Temple–Kato bounds from the top down for a linear rotor in an axial field

(a) A linear rotor has H = L² + V with V = cos²θ + (1/4) cos³θ, in units of its rotational constant. E₀ < E₁ < … are its levels among functions of θ alone. Starting from a crude lower bound on E₂, enclose E₁ and then E₀.
(b) As in (a), with V = cos²θ + (1/2) cos³θ.
(c) As in (a), with V = cos²θ + cos³θ.

Bounds are rounded outwards (lower ones down, upper ones up), and energy variances are rounded up. Gaps and percentages come from the rounded numbers as printed.

(a) Here ∇²ψ = ψ″ + ψ′ cot θ, with weight sin θ. With c = cos θ ∈ [−1, 1], V = c³/4 + c².

Without V, level n is n(n + 1). Since
  V = c³/4 + c² = c²(c/4 + 1) ≥ 0
min–max gives E₂ ≥ 6.

Write η for a state's mean energy and σ² for its variance. For χ = c, (H − 3)χ = c⁴/4 + c³ − c. Averaging over the normalized measure, ⟨cⁿ⁺²⟩/⟨cⁿ⟩ = (n + 1)/(n + 3) and odd moments vanish, so ⟨c²⟩ = 1/3, ⟨c⁴⟩ = 1/5, ⟨c⁶⟩ = 1/7 and ⟨c⁸⟩ = 1/9. Then
  ‖χ‖² = ⟨c²⟩ = 1/3
  (χ, (H − 3)χ) = ⟨c⁵/4 + c⁴ − c²⟩ = 1/5 − 1/3 = −2/15
  ‖(H − 3)χ‖² = ⟨c⁸/16 + c⁷/2 + c⁶ − c⁵/2 − 2c⁴ + c²⟩ = 1/144 + 1/7 − 2/5 + 1/3 = 419/5040
so η₁ = 3 + (−2/15)/(1/3) = 13/5 and σ₁² = (419/5040)/(1/3) − (2/5)² = 751/8400. As (H − E₁)(H − 6) ≥ 0, E₁ ≥ 13/5 − (751/8400)/(6 − 13/5) = 14701/5712 > 2.573.

Now E₁ ≥ 5/2 serves in Temple's inequality for the lowest level. For ψ = 1, Hψ = c³/4 + c². With the same moments,
  (ψ, Hψ) = ⟨c³/4 + c²⟩ = 1/3
  ‖Hψ‖² = ⟨c⁶/16 + c⁵/2 + c⁴⟩ = 1/112 + 1/5 = 117/560
so η = 1/3 and σ² = 117/560 − (1/3)² = 493/5040. Thus E₀ ≥ 1/3 − (493/5040)/(5/2 − 1/3) = 1049/3640 > 0.288.

Since E₀ ≤ 1/3, also (H − 1/3)(H − E₁) ≥ 0, and χ gives Kato's E₁ ≤ 13/5 + (751/8400)/(13/5 − 1/3) = 10051/3808 < 2.640.

So 0.288 ≤ E₀ ≤ 0.334, a gap of 15% of the zero-point energy. Numerically (uncertified) E₀ ≈ 0.3161. On the same scale the lower bound misses it by 8.9%, and the upper by 5.7%. The interval 2.573 ≤ E₁ ≤ 2.640, around the numerical 2.5927, is 2.9% of the numerical spacing.

(b) With c = cos θ ∈ [−1, 1], V = c³/2 + c².

Without V, level n is n(n + 1). Since
  V = c³/2 + c² = c²(c/2 + 1) ≥ 0
min–max gives E₂ ≥ 6.

For χ = 1/8 + c − c²/8, (H − 3)χ = −c⁵/16 + 3c⁴/8 + 17c³/16 − c²/4 − c − 1/8. Averaging over the normalized measure, ⟨cⁿ⁺²⟩/⟨cⁿ⟩ = (n + 1)/(n + 3) and odd moments vanish, so ⟨c²⟩ = 1/3, ⟨c⁴⟩ = 1/5, ⟨c⁶⟩ = 1/7, ⟨c⁸⟩ = 1/9 and ⟨c¹⁰⟩ = 1/11. Then
  ‖χ‖² = ⟨c⁴/64 − c³/4 + 31c²/32 + c/4 + 1/64⟩ = 1/320 + 31/96 + 1/64 = 41/120
  (χ, (H − 3)χ) = ⟨c⁷/128 − 7c⁶/64 + 15c⁵/64 + 73c⁴/64 + c³/128 − 65c²/64 − c/4 − 1/64⟩ = −1/64 + 73/320 − 65/192 − 1/64 = −17/120
  ‖(H − 3)χ‖² = ⟨c¹⁰/256 − 3c⁹/64 + c⁸/128 + 53c⁷/64 + 273c⁶/256 − 81c⁵/64 − 69c⁴/32 + 15c³/64 + 17c²/16 + c/4 + 1/64⟩ = 1/2816 + 1/1152 + 39/256 − 69/160 + 17/48 + 1/64 = 1459/15840
so η₁ = 3 + (−17/120)/(41/120) = 106/41 and σ₁² = (1459/15840)/(41/120) − (17/41)² < 0.0977. As (H − E₁)(H − 6) ≥ 0, E₁ ≥ 106/41 − 0.0977/(6 − 106/41) > 2.55675.

Now E₁ ≥ 5/2 serves in Temple's inequality for the lowest level. For ψ = 1 − c/8 − c²/8, Hψ = −c⁵/16 − 3c⁴/16 + 3c³/8 + c²/4 − c/4 + 1/4. With the same moments,
  ‖ψ‖² = ⟨c⁴/64 + c³/32 − 15c²/64 − c/4 + 1⟩ = 1/320 − 5/64 + 1 = 37/40
  (ψ, Hψ) = ⟨c⁷/128 + c⁶/32 − 11c⁵/128 − 17c⁴/64 + 3c³/8 + c²/4 − 9c/32 + 1/4⟩ = 1/224 − 17/320 + 1/12 + 1/4 = 1913/6720
  ‖Hψ‖² = ⟨c¹⁰/256 + 3c⁹/128 − 3c⁸/256 − 11c⁷/64 + 5c⁶/64 + c⁵/4 − 7c⁴/32 + c³/16 + 3c²/16 − c/8 + 1/16⟩ = 1/2816 − 1/768 + 5/448 − 7/160 + 1/16 + 1/16 = 6761/73920
so η = (1913/6720)/(37/40) = 1913/6216 and σ² = (6761/73920)/(37/40) − (1913/6216)² < 0.00417. Thus E₀ ≥ 1913/6216 − 0.00417/(5/2 − 1913/6216) > 0.30585.

Since E₀ ≤ 1913/6216, also (H − 1913/6216)(H − E₁) ≥ 0, and χ gives Kato's E₁ ≤ 106/41 + 0.0977/(106/41 − 1913/6216) < 2.62827.

So 0.30585 ≤ E₀ ≤ 0.30776, a gap of 0.62% of the zero-point energy. Numerically (uncertified) E₀ ≈ 0.307260. On the same scale the lower bound misses it by 0.46%, and the upper by 0.16%. The interval 2.55675 ≤ E₁ ≤ 2.62827, around the numerical 2.591594, is 3.1% of the numerical spacing. Note that η₁ ≈ 2.585366 lies below E₁, so it is no upper bound.

(c) With c = cos θ ∈ [−1, 1], V = c³ + c².

Without V, level n is n(n + 1). Since
  V = c³ + c² = c²(c + 1) ≥ 0
min–max gives E₂ ≥ 6.

For χ = 1/8 + c − c²/4, (H − 3)χ = −c⁵/4 + 3c⁴/4 + 9c³/8 − 5c²/8 − c + 1/8. Averaging over the normalized measure, ⟨cⁿ⁺²⟩/⟨cⁿ⟩ = (n + 1)/(n + 3) and odd moments vanish, so ⟨c²⟩ = 1/3, ⟨c⁴⟩ = 1/5, ⟨c⁶⟩ = 1/7 and ⟨c¹⁰⟩ = 1/11. Then
  ‖χ‖² = ⟨c⁴/16 − c³/2 + 15c²/16 + c/4 + 1/64⟩ = 1/80 + 5/16 + 1/64 = 109/320
  (χ, (H − 3)χ) = ⟨c⁷/16 − 7c⁶/16 + 7c⁵/16 + 11c⁴/8 − 15c³/64 − 71c²/64 + 1/64⟩ = −1/16 + 11/40 − 71/192 + 1/64 = −17/120
  ‖(H − 3)χ‖² = ⟨c¹⁰/16 − 3c⁹/8 + 2c⁷ + 53c⁶/64 − 95c⁵/32 − 107c⁴/64 + 49c³/32 + 27c²/32 − c/4 + 1/64⟩ = 1/176 + 53/448 − 107/320 + 9/32 + 1/64 = 2131/24640
so η₁ = 3 + (−17/120)/(109/320) = 845/327 and σ₁² = (2131/24640)/(109/320) − (136/327)² < 0.081. As (H − E₁)(H − 6) ≥ 0, E₁ ≥ 845/327 − 0.081/(6 − 845/327) > 2.5603.

Now E₁ ≥ 5/2 serves in Temple's inequality for the lowest level. For ψ = 1 − 3c/10 − c²/10, Hψ = −c⁵/10 − 2c⁴/5 + 7c³/10 + 2c²/5 − 3c/5 + 1/5. With ⟨c⁸⟩ = 1/9 as well,
  ‖ψ‖² = ⟨c⁴/100 + 3c³/50 − 11c²/100 − 3c/5 + 1⟩ = 1/500 − 11/300 + 1 = 362/375
  (ψ, Hψ) = ⟨c⁷/100 + 7c⁶/100 − c⁵/20 − 13c⁴/20 + 16c³/25 + 14c²/25 − 33c/50 + 1/5⟩ = 1/100 − 13/100 + 14/75 + 1/5 = 4/15
  ‖Hψ‖² = ⟨c¹⁰/100 + 2c⁹/25 + c⁸/50 − 16c⁷/25 + 29c⁶/100 + c⁵ − 21c⁴/25 − c³/5 + 13c²/25 − 6c/25 + 1/25⟩ = 1/1100 + 1/450 + 29/700 − 21/125 + 13/75 + 1/25 = 7787/86625
so η = (4/15)/(362/375) = 50/181 and σ² = (7787/86625)/(362/375) − (50/181)² < 0.0169. Thus E₀ ≥ 50/181 − 0.0169/(5/2 − 50/181) > 0.2686.

Since E₀ ≤ 50/181, also (H − 50/181)(H − E₁) ≥ 0, and χ gives Kato's E₁ ≤ 845/327 + 0.081/(845/327 − 50/181) < 2.6192.

So 0.2686 ≤ E₀ ≤ 0.2763, a gap of 2.8% of the zero-point energy. Numerically (uncertified) E₀ ≈ 0.27218. On the same scale the lower bound misses it by 1.3%, and the upper by 1.5%. The interval 2.5603 ≤ E₁ ≤ 2.6192, around the numerical 2.58720, is 2.5% of the numerical spacing. Note that η₁ ≈ 2.58410 lies below E₁, so it is no upper bound.